A one-dimensional mixture of three Fermi gases with contact repulsion

Spinless particles fill an infinite line, with ħ = 1, total density 1 and pair potentials λc δ(x − x′). We bound the ground-state energy per particle, E, at λ = 0.02, 0.1, 1 and 5.

Species | Density | Mass | c with A | c with B | c with C
A (fermion) | 0.2 | 1 | – | 1 | 3
B (fermion) | 0.6 | 1 | 1 | – | 2
C (fermion) | 0.2 | 1 | 3 | 2 | –

Bounds on E and e(γ) are rounded outwards (lower ones down, upper ones up). Gaps come from the printed numbers.

A Lieb–Liniger gas of density n, inverse mass μ and coupling g has the energy density μn³e(γ)/2, with γ = g/(μn). Here e rises from γ at weak coupling to π²/3, and is enclosed from its integral equation, at the unrounded γ. The lowest state of any symmetry is bosonic, so this is a lower bound for any set of species that share μ and g. Split H into such pieces, where the μ's of those that hold a species add to at most its 1/mass, and the g's of those that hold a pair to at most its λc. The pieces' energies add to a lower bound. Like fermions never meet, so their coupling counts as ∞.

λ | Piece | n | μ | g | γ | e(γ) ≥ | Energy
0.02 | ABC | 1 | 0.005 | 0.02 | 4.00 | 1.5844 | 0.00396
0.02 | AC | 0.4 | 0.023 | 0.04 | 4.35 | 1.6532 | 0.00122
0.02 | BC | 0.8 | 0.0029 | 0.02 | 8.62 | 2.2027 | 0.00164
0.02 | A | 0.2 | 0.972 | ∞ | ∞ | 3.2898 | 0.01279
0.02 | B | 0.6 | 0.9921 | ∞ | ∞ | 3.2898 | 0.35249
0.02 | C | 0.2 | 0.9691 | ∞ | ∞ | 3.2898 | 0.01275
So E ≥ 0.3848.
0.1 | ABC | 1 | 0.025 | 0.1 | 4.00 | 1.5844 | 0.01981
0.1 | AC | 0.4 | 0.12 | 0.2 | 4.17 | 1.6180 | 0.00621
0.1 | BC | 0.8 | 0.015 | 0.1 | 8.33 | 2.1773 | 0.00836
0.1 | A | 0.2 | 0.855 | ∞ | ∞ | 3.2898 | 0.01125
0.1 | B | 0.6 | 0.96 | ∞ | ∞ | 3.2898 | 0.34109
0.1 | C | 0.2 | 0.84 | ∞ | ∞ | 3.2898 | 0.01105
So E ≥ 0.3977.
1 | ABC | 1 | 0.23 | 1 | 4.35 | 1.653 | 0.1901
1 | AC | 0.4 | 0.63 | 2 | 7.94 | 2.140 | 0.0431
1 | BC | 0.8 | 0.136 | 1 | 9.19 | 2.250 | 0.0783
1 | A | 0.2 | 0.14 | ∞ | ∞ | 3.289 | 0.0018
1 | B | 0.6 | 0.634 | ∞ | ∞ | 3.289 | 0.2252
1 | C | 0.2 | 0.004 | ∞ | ∞ | 3.289 | 0.0001
So E ≥ 0.538.
5 | ABC | 1 | 0.72 | 5 | 6.94 | 2.036 | 0.733
5 | BC | 0.8 | 0.28 | 5 | 22.3 | 2.775 | 0.199
5 | A | 0.2 | 0.28 | ∞ | ∞ | 3.289 | 0.004
So E ≥ 0.93. Unused coupling: AC 10.

From above, a group of species shares one Lieb–Liniger wavefunction, with μ averaged over its particles and g over its pairs. Groups that overlap are independent, and add the mean field λc n n′ for each two of their species. Separate domains divide the line; n is then the density inside one, and its energy is weighted by its share.

λ | Group | Domain (share) | n | μ | g | γ | e(γ) ≤ | Energy
0.02 | A | 1 (1) | 0.2 | 1 | ∞ | ∞ | 3.290 | 0.01316
0.02 | B | 1 (1) | 0.6 | 1 | ∞ | ∞ | 3.290 | 0.35532
0.02 | C | 1 (1) | 0.2 | 1 | ∞ | ∞ | 3.290 | 0.01316
Mean field adds 0.00960, so E ≤ 0.3913.
0.1 | A | 1 (1) | 0.2 | 1 | ∞ | ∞ | 3.290 | 0.01316
0.1 | B | 1 (1) | 0.6 | 1 | ∞ | ∞ | 3.290 | 0.35532
0.1 | C | 1 (1) | 0.2 | 1 | ∞ | ∞ | 3.290 | 0.01316
Mean field adds 0.04800, so E ≤ 0.4297.
1 | AC | 1 (1) | 0.4 | 1 | ∞ | ∞ | 3.290 | 0.1053
1 | B | 1 (1) | 0.6 | 1 | ∞ | ∞ | 3.290 | 0.3553
Mean field adds 0.3600, so E ≤ 0.821.
5 | A | 1 (0.2) | 1 | 1 | ∞ | ∞ | 3.290 | 0.329
5 | B | 2 (0.6) | 1 | 1 | ∞ | ∞ | 3.290 | 0.987
5 | C | 3 (0.2) | 1 | 1 | ∞ | ∞ | 3.290 | 0.329
So E ≤ 1.65.

Method | λ = 0.02 | λ = 0.1 | λ = 1 | λ = 5
E ≥, pieces of one species (0.03 s per λ) | 0.3816 | 0.3816 | 0.381 | 0.38
E ≥, pieces of up to two species (0.05 s) | 0.3842 | 0.3947 | 0.501 | 0.72
E ≥, pieces of up to three species (0.06 s) | 0.3848 | 0.3977 | 0.538 | 0.93
E ≤, all independent | 0.3913 | 0.4297 | 0.862 | 2.79
E ≤, one group | 1.6450 | 1.6450 | 1.645 | 1.65
E ≤, all apart | 1.6450 | 1.6450 | 1.645 | 1.65
E ≤, best grouping | 0.3913 | 0.4297 | 0.821 | 1.65
best gap/upper bound | 1.7% | 7.4% | 34% | 44%